The transverse-field Ising model on a polyhedron of 4 triangles and 4 pentagons, at Γ = 1.5

With Pauli matrices on 10 sites, H = C − Γ Σ Xᵢ and C = Σ J ZᵢZⱼ over 16 bonds:
J = 1 on 1–2, 1–5, 1–6, 2–3, 2–8, 3–4, 3–10, 4–5, 4–6, 5–6, 6–7, 7–8, 7–9, 7–10, 8–9, 9–10
Bound the lowest energy E₀.

Bounds are rounded outwards (lower ones down, upper ones up), and the values g(b) are rounded down before they are summed. Errors come from the printed bounds.

C is least, −8, in 22 configurations, such as {2,3,5,6,7,9} down, which frustrates 2–3, 5–6, 6–7, 7–9. So −8 − 10×1.5 = −23 ≤ E₀ ≤ −15, the energy with every X = 1. Give each site half of its bonds' energy, of size at most ½Σ|J|. Xᵢ anticommutes with that, so E₀ ≥ −8×√(1.5² + 1.5²) − 2×√(1.5² + 2²) ≥ −21.971. That ignores frustration. Sharing out only 0.55C, and bounding the rest by C's minimum, E₀ ≥ −0.45×8 − 8×√(1.5² + 0.825²) − 2×√(1.5² + 1.1²) ≥ −21.016.

No off-diagonal element is positive, so E₀ ≥ min Hψ/ψ over configurations, for any ψ > 0 (Barta). Take ψ = r^(C/2) with r = 0.773. If flipping site i raises C by 2bᵢ, then Hψ/ψ = Σ g(bᵢ) with g(b) = −b/2 − 1.5×0.773ᵇ, which is at least −2.536 at b = 4, −2.193 at 3, −1.897 at 2, −1.66 at 1, −1.5 at 0, −1.441 at −1, −1.511 at −2, −1.748 at −3, −2.202 at −4. The worst configuration at each value of C:
C | configurations | down spins of the worst | Hψ/ψ
−8 | 22 | {2,3,5,6,7,9} | 4g(3) + 4g(1) + 2g(0) ≥ −18.412
−6 | 84 | {1,3,6,8} | 3g(3) + g(2) + 3g(1) + g(0) + 2g(−1) ≥ −17.838
−4 | 144 | {1,4,7} | g(4) + 2g(3) + g(2) + g(1) + 5g(−1) ≥ −17.684
−2 | 176 | {1,3,8} | 4g(3) + 4g(−1) + 2g(−2) ≥ −17.558
0 | 198 | {2,5,6} | 2g(3) + g(2) + 2g(1) + 2g(−1) + g(−2) + 2g(−3) ≥ −17.492
2 | 184 | {1,2,4} | g(3) + 4g(1) + g(0) + g(−1) + 2g(−3) + g(−4) ≥ −17.472
4 | 112 | {1,4} | 2g(3) + g(1) + g(0) + 2g(−1) + 3g(−3) + g(−4) ≥ −17.874
6 | 48 | {5,6} | g(2) + 3g(1) + g(−2) + 5g(−3) ≥ −17.128
8 | 34 | {6} | g(4) + 3g(−1) + g(−2) + 5g(−3) ≥ −17.11
10 | 20 | {2} | g(3) + 3g(−1) + 4g(−3) + 2g(−4) ≥ −17.912
16 | 2 | {} | 8g(−3) + 2g(−4) ≥ −18.388
So Barta's bound is E₀ ≥ −18.412.

The eigenvector certifies −17.19631 ≤ E₀ ≤ −17.19630. It has mean X ≈ 0.88, and weight ≈ 0.15 on the 22 minima of C. Optimized Barta and Rayleigh bounds, with sizes counted after symmetry, and errors from that upper end relative to the 2.1963 that it gains below −15:
  log ψ ∝ C (1 parameter): −18.407 (55%) and −17.151 (2.1%)
  a weight per bond (6 parameters): −18.040 (38%) and −17.167 (1.3%)
  + ZᵢZⱼ at distance 2 (13 parameters): −17.512 (14%) and −17.1933 (0.14%)
  + all ZᵢZⱼ (16 parameters): −17.425 (10%) and −17.1946 (0.077%)
  + any function of each bᵢ (21 parameters, 0.1 s): −17.274 (3.5%) and −17.19606 (0.011%)
Minimizing ⟨H⟩ subject only to ⟨O†O⟩ ≥ 0 needs no enumeration. It gives −17.387 (8.7%; 52 moments) with O spanned by 1 and single Paulis, −17.387 (8.7%; 113 moments) with bond ZZ too and −17.213 (0.76%; 719 moments, 1 s) with all bond strings.

The two simple lower bounds at other fields, each retuned, with wC shared out among the sites and the rest bounded by C's minimum:
Γ | w | anticommutation ≥ | r | Barta ≥ | E₀ ≤
0.25 | 0.1 | −10.18 | 0.494 | −9.12 | −8.55
1 | 0.35 | −16.68 | 0.71 | −14.28 | −13.00
3 | 1 | −34.05 | 0.8634 | −32.09 | −31.20
10 | 1 | −101.30 | 0.9529 | −100.73 | −100.38